Temple and Lehmann bounds for the Gaussian-screened Coulomb potential in the s wave

In the continuum in three dimensions, H = −½∇² + V(r) in atomic units, with V(r) = −e^(−0.005r²)/r. Bound the lowest level E with ℓ = 0, using N-term polynomials in r times r e^(−r) or in r² times r e^(−0.3r²) as reduced radial functions. Errors are relative to the binding energy.

Bounds are rounded outwards (lower ones down, upper ones up). Errors and the gap come from the printed numbers.

Temple's bound, E ≥ ⟨H⟩ − σ²/(ρ − ⟨H⟩) with σ² = ⟨H²⟩ − ⟨H⟩², follows from (H − E)(H − ρ) ≥ 0. It needs a ρ above ⟨H⟩ and no higher than the rest of this sector's spectrum. Interval arithmetic shows V ≥ −1/r. That Coulomb potential, a constant plus ½[−b/r] with b = 2, adds ½[−b²/(2n + 2)²] to that constant for n nodes. It therefore has its second level at ½[−(2/4)²] ≈ −0.1250, so take ρ = −0.125. For reference, node counting gives −0.492625686 < E < −0.492625685. The tables give the N-term Ritz upper bound, that state's variance and Temple bound, and Lehmann's lower bound. Brackets give errors from the middle of the node count's interval.

For u = r e^(−r), Hu/u = 1/r − 0.5 − e^(−0.005r²)/r. ⟨1/r⟩ = 1 and ⟨e^(−0.005r²)/r⟩ ≈ 0.992592145, so ⟨H⟩ ≈ −0.492592145. The square is 1/r² − 1/r + 0.25 − 2e^(−0.005r²)/r² + e^(−0.005r²)/r + e^(−0.01r²)/r², so ⟨H²⟩ ≈ 2.000000000 − 1.000000000 + 0.250000000 − 3.990074079 + 0.992592145 + 1.990146376 ≈ 0.24266444 and σ² ≈ 0.00001742. Temple subtracts 0.00001742/0.3676 ≈ 0.00004739.
With u normalized and ru added, the matrices of 1, H and H² are S ≈ [[1, 1.5], [1.5, 3]], H ≈ [[−0.492592, −0.735275], [−0.735275, −0.963456]] and G ≈ [[0.242664, 0.362898], [0.362898, 1.22862]]. From the unrounded entries, Ritz's equation is λ² + 0.313876878λ − 0.0880511455 ≈ 0. Lehmann's bound, the best Temple bound in the span, is the root below ρ of det(G − ρH − λ(H − ρS)), here λ² − 2.59168343λ − 1.51944411 ≈ 0.
N | Ritz | its σ² | its Temple bound | Lehmann
1 | −0.492592 (0.0068%) | 0.0000174 | −0.492640 (0.0029%) | −0.492640 (0.0029%)
2 | −0.4926180 (0.0016%) | 0.0000336 | −0.492710 (0.017%) | −0.4926353 (0.0020%)
3 | −0.492625655 (6.2×10⁻⁶%) | 1.19×10⁻⁷ | −0.49262598 (0.000060%) | −0.492625702 (3.3×10⁻⁶%)
At N = 3, the Ritz state's innermost 1% of probability carries 72% of σ², and its outermost 1% carries 7%.

For u = r e^(−0.3r²), Hu/u = 0.9 − 0.18r² − e^(−0.005r²)/r. ⟨r²⟩ = 5/2 = 2.5 and ⟨e^(−0.005r²)/r⟩ = 48√15/(121√π) ≈ 0.866815, so ⟨H⟩ ≈ −0.416815. The square is 0.81 − 0.324r² + 0.0324r⁴ − 1.8e^(−0.005r²)/r + 0.36r e^(−0.005r²) + e^(−0.01r²)/r², so ⟨H²⟩ ≈ 0.8100 − 0.8100 + 0.3375 − 1.5603 + 0.5158 + 1.1901 ≈ 0.4831 and σ² ≈ 0.3094. Temple subtracts 0.3094/0.2918 ≈ 1.0603.
Adding r²u gives S ≈ [[1, 2.5], [2.5, 10.4167]], H ≈ [[−0.416815, −1.05775], [−1.05775, −1.29887]] and G ≈ [[0.483147, 0.701543], [0.701543, 3.07319]]. From the unrounded entries, Ritz's equation is λ² + 0.0844645λ − 0.138588 ≈ 0. Lehmann's is λ² + 0.000971811λ − 1.67266 ≈ 0.
N | Ritz | its σ² | its Temple bound | Lehmann
1 | −0.416 (16%) | 0.309 | −1.478 (200%) | −1.478 (200%)
2 | −0.4168 (15%) | 0.3043 | −1.460 (196%) | −1.294 (163%)
3 | −0.460 (6.6%) | 0.2864 | −1.315 (167%) | −1.003 (104%)
4 | −0.462 (6.2%) | 0.2974 | −1.345 (173%) | −0.959 (95%)
6 | −0.4742 (3.7%) | 0.2946 | −1.318 (168%) | −0.839 (70%)
8 | −0.4797 (2.6%) | 0.289 | −1.295 (163%) | −0.772 (57%)
At N = 8 (40 ms), the Ritz state's innermost 1% of probability carries 82% of σ², and its outermost 1% carries 1%.

With ρ = −0.125, the tables give at best −0.492625702 ≤ E ≤ −0.492625655, a gap of 9.5×10⁻⁶%.